The Hartree–Fock weight in pyridazine, from energy moments

Pyridazine, C₄H₄N₂, is the planar ring N–N–CH–CH–CH–CH, numbered 1 to 6 in that order. The ring atoms lie on a circle in the yz plane, with z pointing from its centre to the middle of N1–N2 and numbers increasing from +z towards +y, and outside bonds are radial. Its bonds, and their symmetric copies, are N1–N2 = 1.32, N2–C3 = 1.33, C3–C4 = 1.40, C4–C5 = 1.39 and C–H = 1.09 Å. Ĥ is the Coulomb Hamiltonian of 6 π electrons (36 more are frozen) in 6 orbitals: π₁² π₂² π₃² of Hartree–Fock (RHF) in cc-pVDZ, and the 3 virtual π combinations closest to the STO-3G space. Its rounded integrals define a finite-basis problem, not the continuum one. Energies are in mEh, with totals counted from E(RHF) = −262.667 Eh. The Fock levels are π₁ −575 (26% each on N1 and N2), π₂ −398 (33% each on C4 and C5), π₃ −383 (32% each on C3 and C6), π₄ 180 (25% each on N1 and N2), π₅ 206 (34% each on C3 and C6) and π₆ 423 (20% each on C4 and C5). Percentages are uncertified weights of orbitals on atoms and, below, of vectors in excitations i → a of the RHF determinant (only the largest are listed).

ψ is the lowest of 92 ¹A₁ states (in C₂v), with energy E₀. Bound w = |⟨Φ|ψ⟩|², for the RHF determinant Φ, from its Lanczos coefficients a_k (diagonal) and b_k, which encode its energy moments, and a sharp floor under the second level. Bounds are rounded outwards. Widths are taken from the printed bounds; other table entries, intermediate steps and diagnostics use unrounded values.

As exceptions, (V/D)², the share of the variance and the share of the slack come from the printed numbers.

The second ¹A₁ level (44% π₃ → π₄), rounded down, is β = 164. A verified Cholesky factorization of Ĥ − β plus a rank-one term proves that only ψ lies below it (this step needs the whole matrix, and is not timed below). So w is Φ's whole weight below 164. These are the heaviest excitations in ψ, each with the norm V and mean energy D of its part of ĤΦ, and the first-order weight (V/D)² (all uncertified):
excitation | coupling V | energy D | (V/D)² | weight in ψ
π₂ π₃ → π₄ π₅ | 103 | 781 | 0.017 | 0.025
π₂² → π₄² | 85 | 673 | 0.016 | 0.019
π₃² → π₅² | 80 | 677 | 0.014 | 0.016
π₁ π₃ → π₅ π₆ | 84 | 1242 | 0.0046 | 0.011
π₁ π₂ → π₄ π₆ | 84 | 1201 | 0.0049 | 0.011

Their V² make up 64% of the variance, b₁² = 244.49². With a₁ = 0, Cantelli's inequality gives w ≥ 164²/(164² + 244.49²) ≈ 0.310. Next, a₂ = 851.59, so the Ritz values are 425.795 ∓ √(425.795² + 244.49²) = −65.20 and 916.79. As E₀ is below the first, averaging (Ĥ − 916.79)² in Φ gives w ≤ (244.49² + 916.79²)/981.99² ≈ 0.934 (Gauss). For the other side, the pivots of the Lanczos matrix minus β start from d₁ = −164, with d₂ = 851.59 − 164 + 244.49²/164 = 1052.1. Closing the chain with a* = β + b₂²/d₂ = 164 + 402.88²/1052.1 = 318.3 makes β an eigenvalue, with the levels −104.5, 164 and 1110.3 (Gauss–Radau) and the lowest eigenvector (1, −0.4273, 0.4072). No spectrum with these moments has less weight below β (Chebyshev–Markov–Stieltjes), so w ≥ 1/(1 + 0.4273² + 0.4072²) ≈ 0.741.

Repeating this for 7 steps (0.2 ms to find a_k and b_k), the lowest levels also enclose E₀ (Lehmann, Ritz). The last column uses the uncertified w = 0.8965:
k | a_k | b_k | d_k | a* | E₀ ≥ | E₀ ≤ | w ≥ | w ≤ | width/(1 − w)
1 | 0 | 244 | −164 | −200 | −364.5 | 0 | 0.310 | 1 | 6.7
2 | 852 | 403 | 1052 | 318 | −104.5 | −65.2 | 0.741 | 0.934 | 1.9
3 | 1237 | 614 | 919 | 574 | −83.3 | −74.5 | 0.848 | 0.908 | 0.58
4 | 1783 | 678 | 1209 | 544 | −78.3 | −76.4 | 0.884 | 0.900 | 0.15
5 | 1692 | 509 | 1149 | 390 | −77.08 | −76.83 | 0.8945 | 0.8970 | 0.024
6 | 1827 | 693 | 1438 | 498 | −76.918 | −76.879 | 0.89623 | 0.89667 | 0.0043
7 | 1357 | 629 | 859 | 625 | −76.8986 | −76.8893 | 0.89646 | 0.89659 | 0.0013

At k = 3, 81% of the slack is in the lower bound, whose spectrum puts 0.088 at 164. The true second level has 4.9×10⁻⁶, and the heaviest excited levels have 0.030 at 471 (23% π₁ → π₅), 0.015 at 492 (16% π₂² → π₄²) and 0.015 at 510 (27% π₂ π₃ → π₄ π₅), uncertified. Lowering β to 44 or −29 would leave w ≥ 0.732 or 0.360. Knowing E₀ = −76.89 would give Eckart's w ≥ 164/240.89 ≈ 0.680, and Gordon's w ≤ 1/(1 + (76.89/244.49)²) ≈ 0.910, and then [0.868, 0.899] at k = 2, [0.8904, 0.8970] at k = 3 and [0.8953, 0.8966] at k = 4.